Six quantum particles joined as a network of 7 bonds: bounds from springs

Six distinguishable particles of mass 1, except that number 4 has mass 2, move in the two-dimensional continuum at zero total momentum. They are bonded along 13, 14, 15, 23, 24, 34, 46, and H = Σpᵢ²/2mᵢ + Σ_bonds v(r), with ħ = 1. Bound the ground-state energy E for v = −1/r and v = r.

Bounds are rounded outwards (lower ones down, upper ones up), and the constants in their formulas in the safe direction. Percentages come from the printed numbers.

If the kinetic energy is at least Σap², with each p conjugate to its bond, then E is at least the sum of the lowest levels e(a) of ap² + v. The naive split divides each particle's 1/2m equally among its bonds. Any springs kr²/2 on the bonds give a split that wastes nothing: if their ground state has ⟨r²⟩ = D on a bond, then a = kD²/2 and p = Σₗ⟨rₗ·r⟩pₗ/⟨r²⟩ (optimized Hall–Post). In the tables D, a and e are rounded down in turn, and sums count each bond of a row. For k = 1 the normal modes' z = ω² solve 2z⁵ − 24z⁴ + 106z³ − 211z² + 184z − 56 = 0, and are 0.677, 1.13, 2.60, 3.21, 4.38, so Σω = ΣD ≈ 7.38.
bonds | naive a | D | a
13 | 1/6 + 1/6 = 1/3 | 1.06709 | 0.56934
14 | 1/6 + 1/16 = 11/48 | 0.90844 | 0.41263
15 | 1/6 + 1/2 = 2/3 | 1.32261 | 0.87464
23 | 1/4 + 1/6 = 5/12 | 1.10197 | 0.60716
24 | 1/4 + 1/16 = 5/16 | 0.95294 | 0.45404
34 | 1/6 + 1/16 = 11/48 | 0.84915 | 0.36052
46 | 1/16 + 1/2 = 9/16 | 1.18146 | 0.69792

For v = −1/r, scaling gives e(a) = −1/a. The best springs obey k ∝ 1/D^(3/2), solved by iteration (0.05 s) and rounded.
bond | naive e | e at k = 1 | tuned k | D | a | e
13 | −3.000 | −1.757 | 0.61 | 1.3037 | 0.5183 | −1.930
14 | −4.364 | −2.424 | 0.82 | 1.0680 | 0.4676 | −2.139
15 | −1.500 | −1.144 | 0.18 | 2.9580 | 0.7874 | −1.271
23 | −2.400 | −1.648 | 0.58 | 1.3482 | 0.5271 | −1.898
24 | −3.200 | −2.203 | 0.77 | 1.1166 | 0.4800 | −2.084
34 | −4.364 | −2.774 | 1 | 0.9375 | 0.4394 | −2.276
46 | −1.778 | −1.433 | 0.28 | 2.1910 | 0.6720 | −1.489
Summing over bonds gives E ≥ −20.606 (naive), −13.383 (k = 1) and −13.087 (tuned k). Parabolas α + 1.47 kr²/2 that touch v lie above it, so envelope theory gives Σα + Σω ≤ −9.812 + 5.397 × √1.47, and E ≤ −3.268. A Gaussian with variances sD has ⟨H⟩ ≤ 1.3491/s − 7.4456/√s, so E ≤ −10.272 at s = 0.131. Write it as exp(−ρ²/4s). Any function of this hyperradius ρ sees at most −0.53964∇² − 21.726/ρ in 10 dimensions, the operator that reproduces those terms, so E ≤ −10.798. A sum of 50 Gaussians reaches −12.088 (11 s).
Thus −13.087 ≤ E ≤ −12.088. Relative to the best upper bound, the three splits fall short by 70%, 11% and 8.3%, and the envelope misses by 73%. Tuning the springs closes 23% of the gap left at k = 1.

For v = r, scaling gives e(a) ≥ 1.73721 a^(1/3). The best springs obey k ∝ 1/√D, solved by iteration (0.05 s) and rounded.
bond | naive e | e at k = 1 | tuned k | D | a | e
13 | 1.204 | 1.43982 | 0.88 | 1.12226 | 0.55416 | 1.42691
14 | 1.063 | 1.29331 | 0.96 | 0.94160 | 0.42557 | 1.30670
15 | 1.517 | 1.66135 | 0.76 | 1.50696 | 0.86295 | 1.65391
23 | 1.297 | 1.47102 | 0.87 | 1.16140 | 0.58674 | 1.45434
24 | 1.178 | 1.33521 | 0.94 | 0.99011 | 0.46074 | 1.34174
34 | 1.063 | 1.23640 | 1 | 0.87146 | 0.37972 | 1.25797
46 | 1.434 | 1.54094 | 0.82 | 1.30123 | 0.69421 | 1.53821
Summing over bonds gives E ≥ 8.756 (naive), 9.97805 (k = 1) and 9.97978 (tuned k). Parabolas α + 1.1 kr²/2 that touch v lie above it, so envelope theory gives Σα + Σω ≤ 3.603 + 6.917 × √1.1, and E ≤ 10.858. A Gaussian with variances sD has ⟨H⟩ ≤ 1.7292/s + 9.2799 √s, so E ≤ 10.018 at s = 0.518. Functions of its hyperradius see at most −0.69168∇² + 3.0088 ρ in 10 dimensions, so E ≤ 10.007. A sum of 50 Gaussians reaches 9.990 (2.7 s).
Thus 9.97978 ≤ E ≤ 9.990. Relative to the best upper bound, the three splits fall short by 12%, 0.12% and 0.10%, and the envelope misses by 8.7%. Tuning the springs closes 14% of the gap left at k = 1.